Casimir inequalities for the spin-(3/2, ½, ½, ½, ½, 3/2) Heisenberg meta-phenylene chain

Each cell n ∈ ℤ has spins aₙ, bₙ, cₙ, dₙ, fₙ and gₙ of lengths 3/2, ½, ½, ½, ½ and 3/2 (ħ = 1), and

H = Σₙ [4 (aₙ·bₙ + bₙ·cₙ + cₙ·fₙ + fₙ·gₙ + aₙ·dₙ + dₙ·gₙ) + gₙ·aₙ₊₁].

Bound the ground-state energy per cell, e, in exact rationals by adding angular momenta.

Bounds and percentage ranges are rounded outwards (lower ends down, upper ends up). The gap and percentages come from the printed bounds.

Averaged over n, let x = ⟨aₙ·bₙ + fₙ·gₙ⟩/2, y = ⟨bₙ·cₙ + cₙ·fₙ⟩/2, z = ⟨aₙ·dₙ + dₙ·gₙ⟩/2 and u = ⟨gₙ·aₙ₊₁⟩, so that e = 8x + 8y + 8z + u. A block here is two groups of spins, with one coupling inside each and one between them. The pairs in a group of total length A add up to [A(A + 1) − Σs(s + 1)]/2, and groups of lengths A ≥ B have a scalar product in [−B(A + 1), AB]. A block's lowest level, averaged over its images under the lattice's symmetries, is a linear inequality on the means, and a linear program combines these.

Single bonds give x ≥ −5/4, y ≥ −3/4, z ≥ −5/4 and u ≥ −15/4, so e ≥ −10 − 6 − 10 − 15/4 = −119/4 = −29.75.

Blocks of three spins:
- b₁·(a₁ + c₁) ≥ −½×(2 + 1), so x + y ≥ −3/2 (the last optimum had −2).
- d₁·(a₁ + g₁) ≥ −½×(3 + 1), so z ≥ −1 (was −5/4).
- g₁·(d₁ + a₂) ≥ −3/2×(2 + 1), so z + u ≥ −9/2 (was −5).
Then e = 8(x + y) + 7z + (z + u) ≥ −12 − 7 − 9/2 = −47/2 = −23.5. An optimal point is x = −1, y = −1/2, z = −1, u = −7/2.

Blocks of up to four spins:
- g₁·(d₁ + f₁ + a₂) ≥ −3/2×(5/2 + 1), so x + z + u ≥ −21/4 (was −11/2).
- c₁·(b₁ + f₁) ≥ −½×(1 + 1), so y ≥ −1/2.
Then e = 7(x + y) + (x + z + u) + y + 7z ≥ −21/2 − 21/4 − 1/2 − 7 = −93/4 = −23.25. An optimal point is x = −1, y = −1/2, z = −1, u = −13/4. Such blocks of five or six gain nothing in x, y, z and u alone.

All two-group blocks of up to six among seven consecutive spins (ordered a₁, b₁, c₁, d₁, f₁, g₁, a₂, …), with 22 unknowns, stay at −93/4.

From above, take products of blocks in which two groups at full length are coupled to their least total spin. The projection theorem gives the moments, and a bond between blocks has their product. Periods of 1 and 2 cells were searched.
- Single spins, repeated every two cells: point a₁, c₁, g₁, b₂, d₂, f₂ up and b₁, d₁, f₁, a₂, c₂, g₂ down. Then x = −3/4, y = −1/4, z = −3/4 and u = −9/4, so e ≤ −65/4 = −16.25.
- Pairs, repeated every two cells: couple a₁ with b₁ to total spin 1, pointing up, so that ⟨a₁·b₁⟩ = −5/4, ⟨aᶻ₁⟩ = 5/4 and ⟨bᶻ₁⟩ = −1/4; likewise g₁ with f₁, pointing up; likewise a₂ with b₂, pointing down; likewise g₂ with f₂, pointing down; point c₁, d₂ up and d₁, c₂ down. Then x = −5/4, y = −1/8, z = −5/8 and u = −25/16, so e ≤ −281/16 = −17.5625.
- Up to five spins, repeated every two cells: couple a₁ + g₁ (spin 3) with b₁ + d₁ + f₁ (spin 3/2) to total spin 3/2, pointing up, so that, for example, ⟨a₁·b₁⟩ = −1, ⟨aᶻ₁⟩ = 6/5 and ⟨bᶻ₁⟩ = −3/10; likewise a₂ + g₂ with b₂ + d₂ + f₂, pointing down; point c₁ up and c₂ down. Then x = −1, y = −3/20, z = −1 and u = −36/25, so e ≤ −466/25 = −18.64.

Numerically, locally translation-invariant density matrices on 9 spins certify e ≥ −22.206 (3 s for the best cluster tried), and a matrix-product state of bond dimension 32 certifies e ≤ −21.899 (2 s). The gap between the rational bounds −93/4 and −466/25 is 4.61, about 21% of |e| ≈ 21.899. By the numerical bounds, the rational lower bound's own error is 22 to 30% of that gap.

The matrix-product state has x = −1.0942, y = −0.3660, z = −0.9551 and u = −2.5770 (uncertified). Its excess over −93/4 is the sum of each inequality's slack times its multiplier:

inequality | slack | multiplier | product
x + y ≥ −3/2 | 0.0398 | 7 | 0.2786
x + z + u ≥ −21/4 | 0.6237 | 1 | 0.6237
y ≥ −1/2 | 0.1340 | 1 | 0.1340
z ≥ −1 | 0.0449 | 7 | 0.3143

These products, from the rounded means, add up to 1.3506.

With coupling J on the u bonds, e = 8x + 8y + 8z + Ju. The inequalities above give:

J | optimal x, y, z, u | e ≥
0 to 8 | −1, −1/2, −1, −13/4 | −20 − (13/4)J
8 to 16 | −3/4, −1/2, −3/4, −15/4 | −16 − (15/4)J